The monomer–dimer gas on the trilayer square lattice with two types of bond

The infinite trilayer square lattice has sites A, B and C in each cell (r₁,r₂). With a bare letter meaning cell 0, the bonds of type 1 are the translates of A–A(1,0), A–A(0,1), B–B(1,0), B–B(0,1), C–C(1,0) and C–C(0,1); those of type 2 are the translates of A–B and B–C. Dimers cover bonds, no two sharing a site, with activity z on type 1 and 2z on type 2, where z = 1. Bound the pressure p = lim (ln Z)/N per site.

Bounds are rounded outwards (lower ones down, upper ones up). Gaps and percentages come from the printed numbers.

By Heilmann–Lieb the matching polynomial's roots are real, with squares x ≤ 4×7 = 28, as a path continues along bonds of total weight at most 7. So p is the mean of g(x) = ½ ln(1 + x), whose derivatives alternate in sign. By Godsil, ⟨xᵏ⟩ counts closed walks of length 2k on the tree of self-avoiding paths, each outward step weighted by its activity over z.

From A or C, the paths of 1, 2, … steps weigh 6, 32, 180, 948, 4924, and the closed walks of 2, 4, … steps 6, 6² + 4×5 + 2×6 = 68, 6³ + 2×6×32 + 4×5² + 2×6² + 180 = 952, then 14868 and 248280.
From B, the paths of 1, 2, … steps weigh 8, 44, 228, 1124, 5756, and the closed walks of 2, 4, … steps 8, 8² + 4×7 + 2×2×4 = 108, 8³ + 2×8×44 + 4×7² + 2×2×4² + 228 = 1704, then 28996 and 516040.
With seven rings of 4 bonds per cell, of total weight 19, the mean first departs from that on the tree of all non-reversing paths at k = 4: 19628 − 8×19/3 = 58732/3.

For k = 0, 1, …, the moments mₖ = ⟨xᵏ⟩ begin 1, 20/3, 244/3, 3608/3, 58732/3, 1012600/3, 18134224/3, 333583312/3. The means of (28 − x)xᵏ begin 64/3, 316/3, 3224/3, 42292/3, 210632, 3406192.

A Gauss, Radau or Lobatto rule replaces the spectrum by a few weighted nodes with the same moments up to order K, fixing none, one or both ends of x's range as nodes. The others are the roots of a polynomial that is orthogonal under the weight which vanishes at those ends. The rule integrates a Hermite interpolant of g, whose remainder has one sign, so rules with a node at 0 give lower bounds and the others upper bounds.
K = 1: Lobatto gives (16/21) g(0) + (5/21) g(28), so p ≥ 0.400.
   Gauss gives g(20/3), so p ≤ 1.019.
K = 2: Radau gives (83/183) g(0) + (100/183) g(61/5), so p ≥ 0.704.
   Radau gives 0.92502 g(79/16) + (83/1107) g(28) ≈ 0.8239 + 0.1262, so p ≤ 0.951.
K = 3: Lobatto gives 0.3932 g(0) + 0.5801 g(806/79) + (263/9842) g(28) ≈ 0 + 0.7008 + 0.0450, so p ≥ 0.745.
   Gauss, from the roots of 83x² − 1486x + 3156, gives 0.67607 g(2.4625) + 0.32393 g(15.441) ≈ 0.4198 + 0.4535, so p ≤ 0.874.
K = 4: Radau, from the roots of 263x² − 6131x + 27353, gives 0.2877 g(0) + 0.5010 g(6.012) + 0.21125 g(17.300) ≈ 0 + 0.4879 + 0.3070, so p ≥ 0.794.
   Radau, from the roots of 6655x² − 105494x + 185631, gives 0.6181 g(2.016) + 0.37227 g(13.836) + 0.009640 g(28) ≈ 0.3412 + 0.5020 + 0.0162, so p ≤ 0.860.
K = 5: Lobatto, from the roots of 185631x² − 3958108x + 15538715, gives 0.2622 g(0) + 0.4823 g(5.188) + 0.25204 g(16.134) + 0.003495 g(28) ≈ 0 + 0.4395 + 0.3580 + 0.0059, so p ≥ 0.803.
   Gauss, from the roots of 70833x³ − 2039224x² + 14313149x − 14752596, gives 0.48477 g(1.2405) + 0.3680 g(9.101) + 0.1472 g(18.45) ≈ 0.196 + 0.426 + 0.218, so p ≤ 0.840.

Gaps are relative to the last row's midpoint, p ≈ 0.825, and some odd K are skipped.
K | p ≥ | p ≤ | gap/p
6 | 0.815 | 0.836 | 2.5%
7 | 0.818 | 0.830 | 1.5%
8 | 0.8219 | 0.8286 | 0.81%
10 | 0.8239 | 0.8262 | 0.28%
12 | 0.82457 | 0.82539 | 0.099%
These rules and 12 exact moments took 3 s. The Mayer series begins 10/3 − 61/3 + 1804/9 − 14683/6 ≈ −2264, with growing terms. Over a range of z, K = 8 gives:
z | p ≥ | p ≤
1/4 | 0.40958 | 0.40974
1/2 | 0.5979 | 0.5993
1 | 0.8219 | 0.8286
2 | 1.072 | 1.094
4 | 1.340 | 1.388
10 | 1.710 | 1.808

The covered share of the sites is ρ = ⟨zx/(1 + zx)⟩. Its derivatives in x alternate too, and the rules without the top node are Padé approximants. These are the first few.
ρ ≤ 20z/(3 + 20z) ≤ 0.8696
ρ ≥ 100z/(15 + 183z) ≥ 0.5050
ρ ≤ (1660z + 9468z²)/(249 + 4458z + 9468z²) ≤ 0.7851
ρ ≥ (5260z + 58448z²)/(789 + 18393z + 82059z²) ≥ 0.6292
ρ ≤ (1416660z + 23501228z² + 44257788z³)/(212499 + 6117672z + 42939447z² + 44257788z³) ≤ 0.7397
K = 12 gives 0.6994 ≤ ρ ≤ 0.7040. The Bethe approximation, which ignores rings, gives p ≈ 0.8233, and that lies 0.15% of p below the lower bound.